Lowest level of a dodecomino with repulsive walls

· A · · ·
· B C D E
· F G H I
J K · · ·
L · · · ·

In the union of these 12 unit squares, a particle has the energy ∫|∇ψ|² + ∮αψ², so that ∂ψ/∂n + αψ = 0 on the boundary. Here α = 0.5 on every wall. Bound the lowest eigenvalue λ, in the continuum. How does λ respond to a change of one wall?

Bounds are rounded outwards (lower ones down, upper ones up). Gaps come from the printed bounds.

A constant ψ gives λ ≤ (0.5×20)/12 = 5/6. Along a straight run of squares, the energy per unit probability is at least the lowest level of an interval with the same length and end coefficients.

direction | runs | length | α at the ends | level ≥
along x | A, L | 1 | 0.5, 0.5 | 0.9219
along x | BCDE, FGHI | 4 | 0.5, 0.5 | 0.1850
along x | JK | 2 | 0.5, 0.5 | 0.4267
along y | ABFK | 4 | 0.5, 0.5 | 0.1850
along y | CG, DH, EI, JL | 2 | 0.5, 0.5 | 0.4267

No square's two runs are cheaper than B's, so slicing gives λ ≥ 0.37.

From above, try a piecewise bilinear ψ with these corner values:

 ·  7  7  ·  ·  ·
 · 11 13 16 15 11
 · 13 18 20 19 14
 5 10 13 16 15 11
 6  7  6  ·  ·  ·
 4  4  ·  ·  ·  ·

Summed over A to L, ∫|∇ψ|² = (160 + 156 + 160 + 102 + 196 + 196 + 160 + 102 + 196 + 76 + 172 + 40)/6 = 286 and ∫ψ² = (3328 + 6882 + 10180 + 11076 + 7930 + 6658 + 10180 + 11076 + 7930 + 1798 + 2998 + 1012)/36 = 6754/3. The integral of ψ² is 7100/3 where α = 0.5. So λ ≤ 2204/3377 ≤ 0.6527.

Hersch's method gives each shared edge its own number p, and adds p∫ψ² over that edge to the energy on one side and −p∫ψ² on the other, which changes nothing in total. Each square then separates into intervals with these Robin coefficients at their ends (α at walls), and λ is at least the lowest square's level. The table gives each interval's two coefficients and its ground state, with rounded constants and coordinates measured within the square, and adds up the exact levels, each rounded down.

square | x ends: ground state | y ends: ground state | level ≥
A | (0.5, 0.5): cos(0.960x − 0.48) | (−0.533, 0.5): cosh(0.550(1−y) + 1.5) | 0.9219 − 0.3028 = 0.6191
B | (0.5, −0.215): cos(0.402x − 0.89) | (0.005, 0.533): cos(0.675y − 0.0074) | 0.1619 + 0.4562 = 0.6181
C | (0.215, −0.011): cos(0.434x − 0.46) | (0.002, 0.5): cos(0.655y − 0.0031) | 0.1886 + 0.4290 = 0.6176
D | (0.011, 0.192): cos(0.438x − 0.025) | (0, 0.5): cos(0.653y) | 0.1919 + 0.4267 = 0.6186
E | (−0.192, 0.5): cos(0.438x + 0.41) | (0, 0.5): cos(0.653y) | 0.1920 + 0.4267 = 0.6187
F | (0.5, −0.221): cos(0.392x − 0.91) | (0.56, −0.005): cos(0.681y − 0.69) | 0.1540 + 0.4636 = 0.6176
G | (0.221, −0.011): cos(0.440x − 0.47) | (0.5, −0.002): cos(0.652y − 0.65) | 0.1938 + 0.4244 = 0.6182
H | (0.011, 0.192): cos(0.438x − 0.025) | (0.5, 0): cos(0.653(1−y)) | 0.1919 + 0.4267 = 0.6186
I | (−0.192, 0.5): cos(0.438x + 0.41) | (0.5, 0): cos(0.653(1−y)) | 0.1920 + 0.4267 = 0.6187
J | (0.5, −0.551): cosh(0.576x + 1.3) | (0.533, 0.5): cos(0.975y − 0.50) | −0.3321 + 0.9497 = 0.6176
K | (0.551, 0.5): cos(0.982x − 0.51) | (0.5, −0.56): cosh(0.589y + 1.3) | 0.9646 − 0.3468 = 0.6178
L | (0.5, 0.5): cos(0.960x − 0.48) | (0.5, −0.533): cosh(0.550y + 1.5) | 0.9219 − 0.3028 = 0.6191

Hence λ ≥ 0.6176, set by C, F and J. Subdividing tightens this. Each row below uses the optimal p on its grid for the lower bound, and Rayleigh–Ritz with piecewise biquadratic functions for the upper one. Graded parts grow as 1:3:5:… from both ends.

parts per side | numbers p | functions | lower | upper | gap/upper | time
1 | 14 | 69 | 0.6183 | 0.6238 | 0.88% | 9 ms
2 equal | 76 | 233 | 0.6206 | 0.6230 | 0.39% | 20 ms
4 graded | 344 | 849 | 0.62196 | 0.62265 | 0.11% | 40 ms
8 graded | 1456 | 3233 | 0.62239 | 0.62259 | 0.032% | 0.1 s
16 graded | 5984 | 12609 | 0.622523 | 0.622570 | 0.0075% | 0.7 s

With a single wall changed, the same two methods give these enclosures of λ, for seven of the twelve walls.

wall | α | lower | upper
left of ABF | 0.5 → 0 | 0.4944 | 0.4946
right of L | 0.5 → 0 | 0.6156 | 0.6158
bottom of GHI | 0.5 → 0 | 0.4405 | 0.4407
right of EI | 0.5 → 0 | 0.5132 | 0.5134
right of A | 0.5 → 0 | 0.5954 | 0.5956
right of K | 0.5 → 0 | 0.5969 | 0.5971
bottom of K | 0.5 → 0 | 0.6055 | 0.6057